The Neumann gap of a polyomino of 15 squares

· · A · · · ·
· B C · · · ·
· D E · · · ·
F G H I J K L
· M N · O · ·

With ∂ψ/∂n = 0 on the boundary of these 15 unit squares, the continuum −∇² has λ₁ = 0. Bound λ₂. Refine the bounds with high-order elements.

Bounds are rounded outwards (lower ones down, upper ones up). Widths come from the printed bounds.

Let m be the mean of ψ on a square. Over adjacent pairs, Σ(m − m′)² ≤ ∫|∇ψ|², and the variance within the squares is at most ∫|∇ψ|²/π². Adding the variances between and within them gives 1/λ₂ ≤ 1/a + 1/π², where a is the gap of the squares' graph Laplacian.

Dropping BD, DG and MN leaves a tree. Join every pair of squares by its path. By Cauchy–Schwarz, 15/a is at most the largest total length of the paths through one link.

link | smaller side | sizes | each side's summed distances to it | total length
HI | IJKLO | 5, 10 | 8, 17 | 5×10 + 10×8 + 5×17 = 215
EH | ABCDE | 5, 10 | 6, 19 | 5×10 + 10×6 + 5×19 = 205
IJ | JKLO | 4, 11 | 4, 27 | 4×11 + 11×4 + 4×27 = 196
CE | ABC | 3, 12 | 2, 30 | 3×12 + 12×2 + 3×30 = 150
GH | FGM | 3, 12 | 2, 25 | 3×12 + 12×2 + 3×25 = 135
JK | KL | 2, 13 | 1, 39 | 2×13 + 13×1 + 2×39 = 117
KL | L | 1, 14 | 0, 52 | 14 + 52 = 66
AC | A | 1, 14 | 0, 43 | 14 + 43 = 57
BC | B | 1, 14 | 0, 43 | 14 + 43 = 57
JO | O | 1, 14 | 0, 41 | 14 + 41 = 55
FG | F | 1, 14 | 0, 38 | 14 + 38 = 52
GM | M | 1, 14 | 0, 38 | 14 + 38 = 52
DE | D | 1, 14 | 0, 34 | 14 + 34 = 48
HN | N | 1, 14 | 0, 29 | 14 + 29 = 43

So a ≥ 3/43 and λ₂ ≥ 0.0692. The full Laplacian has the diagonal (1, 2, 3, 3, 3, 1, 4, 4, 2, 3, 2, 1, 2, 2, 1). With 0.12 taken off it, the pivots are 0.880, 1.88, 1.21, 2.11, 1.08, 0.880, 1.84, 1.50, 1.21, 2.06, 1.39, 0.162, 0.192, −26.9, 0.0031. Only N's is negative, so a > 0.12 and λ₂ ≥ 0.118. From above, try a bilinear ψ with these corner values:

  ·   · −12 −12   ·   ·   ·   ·
  · −10 −11 −11   ·   ·   ·   ·
  ·  −9  −9  −9   ·   ·   ·   ·
 −8  −8  −7  −2   9  17  22  24
 −8  −7  −5  −1  11  16  22  24
  ·  −6  −5  −5  15  14   ·   ·

Summed from A to O, ∫|∇ψ|² = (6 + 16 + 24 + 16 + 184 + 4 + 28 + 136 + 808 + 264 + 184 + 24 + 16 + 64 + 66)/6 = 920/3, ∫ψ² = (4764 + 3430 + 3612 + 2458 + 1726 + 2164 + 1654 + 574 + 1054 + 6450 + 13432 + 19056 + 1198 + 604 + 7080)/36 = 17314/9 and ∫ψ = −1/2. Without its mean, ψ gives λ₂ ≤ 0.160. On triangles of diameter h, Crouzeix–Raviart elements with Liu's correction, and conforming linear ones, give these lower and upper bounds:

h | edges | lower | upper | width/upper | time
1 | 103 | 0.128 | 0.161 | 20% | 8 ms
1/2 | 386 | 0.136 | 0.151 | 9.9% | 20 ms
1/4 | 1492 | 0.1407 | 0.1459 | 3.6% | 40 ms
1/8 | 5864 | 0.1422 | 0.1443 | 1.5% | 0.2 s (also bounding λ₃ to λ₆)

The finest mesh also proves λ₃ ≥ ρ = 0.449. For a normalized trial state u of energy Λ < ρ and a field σ with div σ = −Λu and σ·n = 0 on the walls, let η² = ∫|σ − ∇u|². Lehmann–Goerisch gives 1/λ₂ ≤ 1/Λ + ρη²/(Λ²(ρ − Λ)).

degree | triangles | η² | lower | upper Λ | width/upper | time
2 | 60 | 0.00413 | 0.1402 | 0.14614 | 4.1% | 10 ms
3 | 228, graded | 5.3×10⁻⁵ | 0.143203 | 0.143281 | 0.054% | 30 ms
4 | 396, graded | 1.5×10⁻⁶ | 0.1432414 | 0.1432437 | 0.0016% | 0.1 s